Certified bond orders and spin densities of the cation of resorcinol in the Hubbard model

The neutral parent is C₆H₆O₂, with the SMILES Oc1cccc(O)c1. Its eight heavy atoms, numbered in that order, have one π orbital each, and the eight bonds are 1–2–…–7, 2–8 and 6–8. The Hamiltonian is H = −t Σ hᵢⱼ + Σ εᵢnᵢ + U Σ nᵢ↑nᵢ↓, where hᵢⱼ = Σσ (c†ᵢσ cⱼσ + h.c.) hops along a bond. Here t = 1 and U = 2, so energies are in units of t. The site energy εᵢ is −3 on oxygens 1 and 7, and 0 elsewhere.

Consider the lowest state of this finite lattice model with nine π electrons and total spin S = Sᶻ = 1/2, or the equal mixture if there are several. We bound its expectation values of 12 local operators X, such as h₃₄, Sᶻ₃, n₃↑n₃↓ and S₃·S₄. A bond's order is ⟨hᵢⱼ⟩/2.

Bounds are rounded outwards (lower ones down, upper ones up). Ratios and percentages come from the printed numbers.

The Hückel levels are −3.406, −3.330, −1.788, −0.916, −0.798, 1.040, 1.128 and 2.070, so nine free electrons leave an open shell, with one in the orbital at −0.798. Atom by atom, the frontier orbital is (0.19, −0.42, −0.53, 0, 0.53, 0.42, −0.19, 0) at −0.798. A Lanczos vector of spin 1/2 over 3920 determinants shows that the lowest doublet has ⟨H⟩ ≤ −14.2956, against −13.9751 for the best determinant found, a correlation energy of 0.3205. So that doublet's ⟨X⟩ lies between the least and greatest values over all moments that obey its ceiling on ⟨H⟩, make ⟨A†B⟩ a positive semidefinite matrix, and have ⟨A†Z⟩ = 0 for Z = Σnᵢ − 9 and the total Sᶻ − 1/2 and S⁺. They are also invariant under the symmetry (1↔7, 2↔6, 3↔5). A and B run over 1, cᵢσ, nᵢ, nᵢ↑nᵢ↓, cᵢ↑cᵢ↓ and the spins Sᵢ and the families below, together with adjoints, spin-rotated images and i ↔ j.

level | added | moments | ⟨H⟩ ≥ | room under the ceiling | room/correlation energy | seconds for all X
1 | nᵢ↓cᵢ↑ on the 8 atoms | 304 | −14.6757 | 0.3801 | 119% | 3.1
2 | Sᶻᵢcⱼ↑ + S⁻ᵢcⱼ↓ on the 8 bonds | 622 | −14.4522 | 0.1566 | 49% | 12
3 | Sᶻᵢcₖ↑ + S⁻ᵢcₖ↓ on the 10 pairs i, k two bonds apart; c†ⱼ↓cᵢ↑cᵢ↓ on the 8 bonds | 1965 | −14.3791 | 0.0835 | 26% | 140
4 | stationarity conditions, ⟨[H, A†B]⟩ = 0, true of any eigenstate, for A and B of the form cᵢ↑ or nᵢ↓cᵢ↑ | 2033 | −14.3698 | 0.0742 | 23% | 150

Each end of each interval on ⟨X⟩ has its own verified certificate.

X | free electrons | level 1 | level 2 | level 3 | level 4 | symmetry-averaged trial state
h₁₂ | 0.647 | [0.29, 1.24] | [0.48, 1.08] | [0.574, 1.009] | [0.715, 0.863] | 0.821
h₂₃ | 0.834 | [0.46, 1.50] | [0.60, 1.37] | [0.655, 1.247] | [0.739, 1.186] | 0.811
h₂₈ | 1.300 | [0.54, 1.38] | [0.74, 1.34] | [0.860, 1.319] | [0.903, 1.269] | 1.236
h₃₄ | 1.336 | [0.68, 1.41] | [0.88, 1.38] | [0.996, 1.347] | [1.037, 1.298] | 1.260
h₃₄ − h₂₃ | 0.502 | [−0.67, 0.88] | [−0.38, 0.73] | [−0.187, 0.650] | [−0.099, 0.531] | 0.449
Sᶻ₁ | 0.019 | [−0.08, 0.15] | [−0.039, 0.107] | [−0.018, 0.088] | [0.008, 0.054] | 0.035
Sᶻ₃ | 0.141 | [−0.17, 0.33] | [−0.08, 0.28] | [−0.007, 0.255] | [0.029, 0.208] | 0.180
Sᶻ₄ | 0.000 | [−0.23, 0.37] | [−0.21, 0.26] | [−0.181, 0.180] | [−0.113, 0.133] | −0.049
n₁↑n₁↓ | 0.909 | [0.60, 0.98] | [0.69, 0.95] | [0.733, 0.920] | [0.796, 0.879] | 0.832
n₃↑n₃↓ | 0.137 | [0.00, 0.28] | [0.033, 0.219] | [0.048, 0.183] | [0.068, 0.151] | 0.102
S₂·S₃ | −0.046 | [−0.60, 0.60] | [−0.33, 0.02] | [−0.257, −0.009] | [−0.243, −0.021] | −0.066
S₃·S₄ | −0.167 | [−0.63, 0.63] | [−0.40, −0.07] | [−0.326, −0.131] | [−0.310, −0.152] | −0.246

No level proves that bond 3–4 has a higher order than 2–3, that the interaction lowers ⟨n₃↑n₃↓⟩, that the interaction lowers ⟨S₃·S₄⟩ or that the spin density on atom 4 is negative, as in the trial state. Subtracting level 4's intervals of h₃₄ and h₂₃ would give [−0.149, 0.559], 1.12 times as wide as bounding the difference itself. Stationarity narrows the intervals by 10% for S₂·S₃ up to 66% for h₁₂.

A worse trial state raises the ceiling. At level 3 the interval for h₂₃ then grows like this:

ceiling raised by | room | interval | width/√room
0 | 0.0835 | [0.655, 1.247] | 2.0
0.08 | 0.1635 | [0.565, 1.379] | 2.0
0.3 | 0.3835 | [0.393, 1.551] | 1.9
1 | 1.0835 | [0.000, 1.766] | 1.7

From the first row to the third, the width goes as the room to the power 0.44, near the ½ expected if the least energy at fixed ⟨X⟩ is quadratic in ⟨X⟩.